A particle in an octomino

A · · B
C · D E
F G H ·

A to H are unit squares. Bound the lowest eigenvalue λ of the continuum −∇² in the lettered region, with ψ = 0 on its walls. Is the five-point finite-difference eigenvalue a bound here?

Bounds are rounded outwards (lower ones down, upper ones up). Gaps and percentages come from the printed bounds.

Enlarging the region lowers λ, so the enclosing 4×3 box gives λ ≥ π²(1/16 + 1/9) ≥ 1.713. Rounding it into a disc of the same area 8 also lowers it (Faber–Krahn), so λ ≥ 2.4048²π/8 ≥ 2.271. Along a wall-to-wall chord of length ℓ, the kinetic energy is at least π²/ℓ² per unit probability. Summed over the axis-parallel chords through a point, 1/ℓ² is 1/9 + 1/9 = 2/9 in F; 1/9 + 1/4 = 13/36 in H; 1/4 + 1/4 = 1/2 in D and E; 1/9 + 1 = 10/9 in A, C and G; 1/4 + 1 = 5/4 in B. So λ ≥ 2π²/9 ≥ 2.193.

The inscribed 1×3 rectangle ACF gives λ ≤ 10π²/9 ≤ 10.97. A better trial state mixes the normalized ground states of four rectangles, each extended by zero: u₁ on ACF (1×3, level 10.97), u₂ on FGH (3×1, level 10.97), u₃ on DE (2×1, level 12.34) and u₄ on DH (1×2, level 12.34). Where they overlap, (∫uᵢuⱼ, ∫∇uᵢ·∇uⱼ) is (0.128, 0.282) for u₁u₂; (0.214, 0.767) for u₂u₄; (0.360, 1.78) for u₃u₄. These are rounded to the safe side, and ψ = 6u₁ + 10u₂ + 4u₃ + 7u₄ has ∫ψ² ≥ 266.48 and ∫|∇ψ|² ≤ 2534.92, so λ ≤ 9.513.

Hersch's method gives each shared edge its own number p, and adds p∫ψ² over that edge to the energy on one side and −p∫ψ² on the other, which changes nothing in total. Each square then separates into intervals with these Robin coefficients at their ends (∞ at walls), and λ is at least the lowest square's level. The table gives each interval's two coefficients and its ground state, with rounded constants and coordinates measured within the square, and adds up the exact levels, each rounded down.

square | x ends: ground state | y ends: ground state | level ≥
A | (∞, ∞): sin(πx) | (−1.9, ∞): sinh(1.80(1−y)) | 9.86 − 3.24 = 6.62
B | (∞, ∞): sin(πx) | (−1.9, ∞): sinh(1.80(1−y)) | 9.86 − 3.24 = 6.62
C | (∞, ∞): sin(πx) | (−1.8, 1.9): sinh(1.80(1−y) + 1.8) | 9.86 − 3.24 = 6.62
D | (∞, 0.5): sin(1.84x) | (0.4, ∞): sin(1.79(1−y)) | 3.37 + 3.20 = 6.57
E | (−0.5, ∞): sin(1.17(1−x)) | (∞, 1.9): sin(2.27y) | 1.35 + 5.14 = 6.49
F | (∞, −0.4): sin(1.26x) | (∞, 1.8): sin(2.25y) | 1.59 + 5.04 = 6.63
G | (0.4, −1.7): cosh(1.76x + 0.23) | (∞, ∞): sin(πy) | −3.12 + 9.86 = 6.74
H | (1.7, ∞): sin(2.22(1−x)) | (∞, −0.4): sin(1.26y) | 4.94 + 1.59 = 6.53

Hence λ ≥ 6.49, set by E. Subdividing tightens this. Each row below uses the optimal p on its grid for the lower bound, and Rayleigh–Ritz with piecewise biquadratic functions for the upper one. Graded parts grow as 1:3:5:… from both ends.

parts per side | numbers p | functions | lower | upper | gap/upper | time
1 | 7 | 15 | 6.56 | 8.42 | 22% | 9 ms
2 equal | 46 | 93 | 7.32 | 8.29 | 12% | 10 ms
4 equal | 220 | 441 | 7.77 | 8.21 | 5.4% | 30 ms
8 equal | 952 | 1905 | 7.99 | 8.19 | 2.4% | 0.1 s
8 graded | 952 | 1905 | 8.066 | 8.167 | 1.2% | 90 ms
16 graded | 3952 | 7905 | 8.135 | 8.164 | 0.36% | 0.4 s

The certificate's 6.49 closes 72% of the gap between Faber–Krahn's 2.271 and the upper bound 8.164.

On a box, the five-point Laplacian always underestimates λ. On this region it gives, in floating point:

spacing | inner points | eigenvalue | verdict
1/2 | 15 | 8.154 | inside the enclosure
1/3 | 46 | 8.410 | too high
1/4 | 93 | 8.406 | too high
1/6 | 235 | 8.346 | too high
1/8 | 441 | 8.302 | too high
1/12 | 1045 | 8.252 | too high
1/16 | 1905 | 8.227 | too high
1/24 | 4393 | 8.202 | too high

So it is not a lower bound here.